A one-dimensional mixture of three Bose gases with contact repulsion

Spinless particles fill an infinite line, with ħ = 1, total density 1 and pair potentials λc δ(x − x′). We bound the ground-state energy per particle, E, at λ = 0.02, 0.1, 1 and 10.

Species | Density | Mass | c with A | c with B | c with C
A (boson) | 0.1 | 1 | 8 | 2 | 2
B (boson) | 0.6 | 1 | 2 | 5 | 2
C (boson) | 0.3 | 1 | 2 | 2 | 3

Bounds on E and e(γ) are rounded outwards (lower ones down, upper ones up). Gaps come from the printed numbers.

A Lieb–Liniger gas of density n, inverse mass μ and coupling g has the energy density μn³e(γ)/2, with γ = g/(μn). Here e rises from γ at weak coupling to π²/3, and is enclosed from its integral equation, at the unrounded γ. The lowest state of any symmetry is bosonic, so this is a lower bound for any set of species that share μ and g. Split H into such pieces, where the μ's of those that hold a species add to at most its 1/mass, and the g's of those that hold a pair to at most its λc. The pieces' energies add to a lower bound.

λ | Piece | n | μ | g | γ | e(γ) ≥ | Energy
0.02 | ABC | 1 | 0.5 | 0.04 | 0.0800 | 0.07081 | 0.017703
0.02 | A | 0.1 | 0.5 | 0.12 | 2.40 | 1.181 | 0.000295
0.02 | B | 0.6 | 0.5 | 0.06 | 0.200 | 0.1646 | 0.008888
0.02 | C | 0.3 | 0.5 | 0.02 | 0.133 | 0.1138 | 0.000768
So E ≥ 0.02765.
0.1 | ABC | 1 | 0.54 | 0.2 | 0.370 | 0.2835 | 0.07655
0.1 | A | 0.1 | 0.46 | 0.6 | 13.0 | 2.487 | 0.00057
0.1 | B | 0.6 | 0.46 | 0.3 | 1.09 | 0.6809 | 0.03383
0.1 | C | 0.3 | 0.46 | 0.1 | 0.725 | 0.4963 | 0.00308
So E ≥ 0.1140.
1 | ABC | 1 | 0.73 | 2 | 2.74 | 1.281 | 0.4676
1 | A | 0.1 | 0.27 | 6 | 222 | 3.231 | 0.0004
1 | B | 0.6 | 0.27 | 3 | 18.5 | 2.686 | 0.0783
1 | C | 0.3 | 0.27 | 1 | 12.3 | 2.453 | 0.0089
So E ≥ 0.555.
10 | ABC | 1 | 1 | 20 | 20.0 | 2.724 | 1.3620
So E ≥ 1.362. Unused coupling: AA 60, BB 30, CC 10.

From above, a group of species shares one Lieb–Liniger wavefunction, with μ averaged over its particles and g over its pairs. Groups that overlap are independent, and add the mean field λc n n′ for each two of their species.

λ | Group | n | μ | g | γ | e(γ) ≤ | Energy
0.02 | A | 0.1 | 1 | 0.16 | 1.60 | 0.902386 | 0.0004512
0.02 | B | 0.6 | 1 | 0.1 | 0.167 | 0.139593 | 0.0150760
0.02 | C | 0.3 | 1 | 0.06 | 0.200 | 0.164629 | 0.0022225
Mean field adds 0.0108000, so E ≤ 0.02855.
0.1 | A | 0.1 | 1 | 0.8 | 8.00 | 2.147 | 0.00107
0.1 | B | 0.6 | 1 | 0.5 | 0.833 | 0.5548 | 0.05992
0.1 | C | 0.3 | 1 | 0.3 | 1.00 | 0.6393 | 0.00863
Mean field adds 0.05400, so E ≤ 0.1237.
1 | ABC | 1 | 1 | 3.23 | 3.23 | 1.411 | 0.7055
So E ≤ 0.706.
10 | ABC | 1 | 1 | 32.3 | 32.3 | 2.919 | 1.4595
So E ≤ 1.460.

Method | λ = 0.02 | λ = 0.1 | λ = 1 | λ = 10
E ≥, pieces of one species (0.02 s per λ) | 0.01774 | 0.0696 | 0.267 | 0.383
E ≥, pieces of up to two species (0.05 s) | 0.02697 | 0.1104 | 0.504 | 1.012
E ≥, pieces of up to three species (0.07 s) | 0.02765 | 0.1140 | 0.555 | 1.362
E ≤, all independent | 0.02855 | 0.1237 | 0.808 | 5.784
E ≤, one group | 0.02896 | 0.1260 | 0.706 | 1.460
E ≤, all apart | 0.04013 | 0.1686 | 0.832 | 1.504
E ≤, best grouping | 0.02855 | 0.1237 | 0.706 | 1.460
best gap/upper bound | 3.2% | 7.8% | 21% | 6.7%